Consistent marginals for the spin-1 XXZ bond-alternating chain with a staggered field along z

Each cell n ∈ ℤ has spins aₙ and bₙ of length 1 (ħ = 1), and

H = Σₙ [aˣₙbˣₙ + aʸₙbʸₙ + 2 aᶻₙbᶻₙ − 0.5 (bˣₙaˣₙ₊₁ + bʸₙaʸₙ₊₁ + bᶻₙ) − bᶻₙaᶻₙ₊₁ + 0.5 aᶻₙ].

Bound the ground-state energy per cell, e, by requiring a cluster's density matrix to look translation invariant.

Gaps and percentages come from the printed, rounded numbers, unless stated otherwise.

On the consecutive sites a₁, b₁, a₂, sharing each term equally among its copies gives

K = aˣ₁bˣ₁ + aʸ₁bʸ₁ + 2 aᶻ₁bᶻ₁ − (1/2) (bˣ₁aˣ₂ + bʸ₁aʸ₂ + bᶻ₁) − bᶻ₁aᶻ₂ + (1/4) (aᶻ₁ + aᶻ₂),

whose translates add up to H. The lowest sectors of K begin at −3.090 for total Sᶻ = −1 (6 states), −3.237 for 0 (7) and −3.7733 for 1 (6). So e ≥ −3.774 (bounds are verified and rounded outwards). Averaged over translations, the true state has the same reduced density matrix (marginal) on a₁ and a₂, and minimizing ⟨K⟩ under that condition raises the bound to −3.351. To see what matters, each row below requires one more operator to have the same mean on all its copies in the cluster. Each was picked for its gain and simplicity, from up to 13 tried at that step.

operator | copies' means in the previous optimal density matrix | e ≥ | part of the full gain so far
aᶻₙ | −0.92, 1.00 | −3.388 | 91%
(aᶻₙ)² | 0.87, 0.99 | −3.351 | 100%

The multipliers of these conditions add terms that cancel between translates. Rounded, they give the certificate

K′ = aˣ₁bˣ₁ + aʸ₁bʸ₁ + 2 aᶻ₁bᶻ₁ − 0.5 (bˣ₁aˣ₂ + bʸ₁aʸ₂) − bᶻ₁aᶻ₂ + 0.05 aᶻ₁ + 0.45 aᶻ₂ − 0.5 bᶻ₁ − 0.35 (aᶻ₁)² + 0.35 (aᶻ₂)².

On |1, 0, −1⟩, |1, −1, 0⟩, |0, 1, −1⟩, |0, 0, 0⟩, |0, −1, 1⟩, |−1, 1, 0⟩, |−1, 0, 1⟩ the matrix is [[−0.4, −0.5, 1, 0, 0, 0, 0], [−0.5, −1.8, 0, 1, 0, 0, 0], [1, 0, 0.4, −0.5, 0, 0, 0], [0, 1, −0.5, 0, −0.5, 1, 0], [0, 0, 0, −0.5, 2.3, 0, 1], [0, 0, 0, 1, 0, −2.9, −0.5], [0, 0, 0, 0, 1, −0.5, 0.4]]. The lowest sectors of K′ begin at −3.332 for total Sᶻ = −1, −3.3723 for 0 and −3.367 for 1. So e ≥ −3.373. The last row's −3.351 uses the multipliers before rounding, in a separate certificate.

On a₁…a₃, equal shares give −3.474, and equal marginals on a₁b₁a₂ and a₂b₂a₃ give −3.302.

operator | copies' means in the previous optimal density matrix | e ≥ | part of the full gain so far | lost if only this row is dropped (from unrounded values)
aᶻₙ | −0.91, 0.84, −1.00 | −3.337 | 80% | 72%
bᶻₙaᶻₙ₊₁ | 0.69, 0.81 | −3.314 | 93% | 4%
(aᶻₙ)² | 0.89, 0.90, 0.99 | −3.310 | 95% | 3%
aᶻₙbᶻₙ | −0.895, −0.890 | −3.308 | 97% | 1%
aˣₙbˣₙ + aʸₙbʸₙ | −0.697, −0.665 | −3.306 | 98% | 1%

Rounded, the multipliers of these conditions give

K″ = 0.38 (aˣ₁bˣ₁ + aʸ₁bʸ₁) + 0.62 (aˣ₂bˣ₂ + aʸ₂bʸ₂) + 0.14 aᶻ₁bᶻ₁ + 1.86 aᶻ₂bᶻ₂ − 0.25 (bˣ₁aˣ₂ + bʸ₁aʸ₂) − 0.25 (bˣ₂aˣ₃ + bʸ₂aʸ₃) − 0.76 bᶻ₁aᶻ₂ − 0.24 bᶻ₂aᶻ₃ + 0.16 aᶻ₁ + 0.26 aᶻ₂ + 0.08 aᶻ₃ − 0.25 bᶻ₁ − 0.25 bᶻ₂ − 0.56 (aᶻ₁)² + 0.48 (aᶻ₂)² + 0.08 (aᶻ₃)².

The lowest sectors of K″ begin at −3.300 for total Sᶻ = −1, −3.295 for 0 and −3.3144 for 1. So e ≥ −3.315. The last row's −3.306 uses the multipliers before rounding, and the full −3.302 uses all the conditions, in separate certificates.

Matrix-product states of bond dimension χ give e ≤ −3.254 (χ = 2), −3.2880 (χ = 4) and −3.2881 (χ = 8 to 32). The best product state found has −3.0000, so the correlation energy is about 0.2881. The table's three lower bounds impose no condition, equal means for the terms of H, and equal marginals. The gap from the third to −3.2881 is given relative to the correlation energy.

best cluster tried of each length | states | no condition | terms of H | marginals | gap | time
a₁b₁a₂ | 27 | −3.774 | −3.388 | −3.351 | 22% | 0.2 s
a₁…b₂ | 81 | −3.346 | −3.343 | −3.343 | 19% | 0.06 s
a₁…a₃ | 243 | −3.474 | −3.311 | −3.302 | 4.8% | 0.2 s
b₁…a₄ | 729 | −3.341 | −3.304 | −3.2961 | 2.8% | 1 s

Hence −3.2961 ≤ e ≤ −3.2881. The lower bound comes from the marginals on b₁…a₄, by a separate certificate that is not printed. On b₁…a₄, operators outside H close 50% of the gap left at −3.304.

uncertified mean | optimum on 3 spins | on 6 | trial state
aˣₙbˣₙ + aʸₙbʸₙ | −0.749 | −0.648 | −0.604
aᶻₙbᶻₙ | −0.879 | −0.903 | −0.912
bˣₙaˣₙ₊₁ + bʸₙaʸₙ₊₁ | 0.102 | 0.046 | 0.039
bᶻₙaᶻₙ₊₁ | 0.686 | 0.744 | 0.774
aᶻₙ | −0.108 | −0.075 | −0.066
bᶻₙ | 0.103 | 0.075 | 0.066
(aᶻₙ)² | 0.885 | 0.905 | 0.914

With coefficient g on O = −aᶻₙ + bᶻₙ, equal marginals within b₁…a₄ and freshly optimized trial states with χ ≤ 16 give:

g | e ≥ | e ≤ | product state | gap | ⟨O⟩ at the optimum | in the trial state
−0.25 | −3.2731 | −3.2669 | −3.0000 | 2.3% | 0.049 | 0.049
−0.5 | −3.2961 | −3.2881 | −3.0000 | 2.8% | 0.151 | 0.132
−0.75 | −3.368 | −3.351 | −3.000 | 4.8% | 0.499 | 0.516
−1 | −3.5873 | −3.5857 | −3.0000 | 0.27% | 1.239 | 1.256
−1.5 | −4.37189 | −4.37161 | −4.00000 | 0.075% | 1.752 | 1.753